Certified correlations of a spin-(3/2, ½, ½) Heisenberg strip with three sites, three squares and ten hexagons per cell

Each cell n ∈ ℤ has spins aₙ, bₙ and cₙ of lengths 3/2, ½ and ½ (ħ = 1), and

H = Σₙ [aₙ·bₙ + aₙ·aₙ₊₁ + bₙ·bₙ₊₁ + bₙ·cₙ₊₁ + cₙ·cₙ₊₁ + cₙ·aₙ₊₂].

Bound the mean of O = aₙ·bₙ, averaged over n, in every ground state, and then other correlations.

Bounds, including those on probabilities, are rounded outwards (lower ones down, upper ones up). Widths and probabilities come from the printed bounds.

The spectrum of O runs from −1.25 to 0.75. A matrix-product state of bond dimension χ = 48 has energy at most U = −5.3807 per cell. A ground state of H is a trial state for H + tΣₙO, so if that operator's energy is at least L(t), then t⟨O⟩ ≥ L(t) − U.

For t = −2, that operator is the sum of the translates of

K = −a₂·b₂ + a₂·a₃ + b₁·b₂ + b₁·c₂ + c₁·c₂ + c₁·a₃.

The lowest sectors of K begin at −5.960 for total spin 0, −5.949 for 1 and −4.588 for 2. So ⟨O⟩ ≤ (−5.960 + 5.3807)/(−2) ≤ 0.290.

Averaged over translations, any state's density matrix on the consecutive sites b₁, c₁, a₂, b₂, c₂, a₃, b₃, c₃, a₄ (written b₁…a₄) has equal marginals on its first and last six spins. Minimizing the energy over all such matrices, at round values of t picked with hindsight from the optimization below, gives:

t | L(t) | ⟨O⟩
−2 | −5.090 | ≤ −0.145
−1 | −4.843 | ≤ −0.537
−0.5 | −5.163 | ≤ −0.435
1 | −6.633 | ≥ −1.253
2 | −7.761 | ≥ −1.191
5 | −11.346 | ≥ −1.194

With t optimized for each side, and shown rounded, the interval closes as follows. Each row rests on separate certificates, which are not printed. At infinite t, H drops out, which leaves a bound on O alone, such as an end of its spectrum. Widths are fractions of the operator's spectral range.

best cluster tried of each length, by L(0) | L(0) | best t (lower, upper) | ⟨O⟩ | width | time
b₁…a₃ | −6.663 | ∞, −1.67 | −1.25 to 0.271 | 76% | 0.2 s
a₁…a₃ | −5.968 | 14, −1.2 | −1.245 to −0.134 | 56% | 0.4 s
c₁…a₄ | −5.733 | 3.9, −1.012 | −1.198 to −0.335 | 43% | 1 s
b₁…a₄ | −5.603 | 2.85, −0.88 | −1.185 to −0.545 | 32% | 4 s

Without any U, b₁…a₄ allows −1.25 to 0.75; with U = −4.49999 (χ = 1), −1.25 to 0.215; with U = −4.947 (χ = 2), −1.249 to −0.132; with U = −5.167 (χ = 4), −1.233 to −0.327; with U = −5.316 (χ = 8), −1.205 to −0.474.

The same method bounds other means. The last two columns, from the density matrix that gives L(0) and from the trial state, are uncertified.

operator | spectral range | proved on b₁…a₄ | width | at L(0) | trial state
aₙ·bₙ | 2 | −1.185 to −0.545 | 32% | −0.947 | −0.922
aₙ·aₙ₊₁ | 6 | −2.907 to −2.377 | 8.8% | −2.725 | −2.617
bₙ·bₙ₊₁ | 1 | −0.450 to −0.140 | 31% | −0.331 | −0.314
bₙ·cₙ₊₁ | 1 | −0.527 to −0.077 | 45% | −0.320 | −0.291
cₙ·aₙ₊₂ | 2 | −1.185 to −0.545 | 32% | −0.947 | −0.921
bₙ·cₙ | 1 | 0.092 to 0.25 | 16% | 0.223 | 0.222
cₙ·aₙ₊₁ | 2 | 0.446 to 0.75 | 15% | 0.696 | 0.696
aₙ·cₙ | 2 | −1.000 to −0.283 | 36% | −0.687 | −0.647
cₙ·bₙ₊₁ | 1 | −0.426 to −0.038 | 39% | −0.233 | −0.228

These averages over n have consequences. The spins aₙ and bₙ add up to 1 with mean probability 64.7 to 96.8%. The spins aₙ and aₙ₊₁ are entangled for at least some n, as −2.377 < −2.25, the limit for separable states. The spins cₙ and aₙ₊₂ add up to 1 with mean probability 64.7 to 96.8%.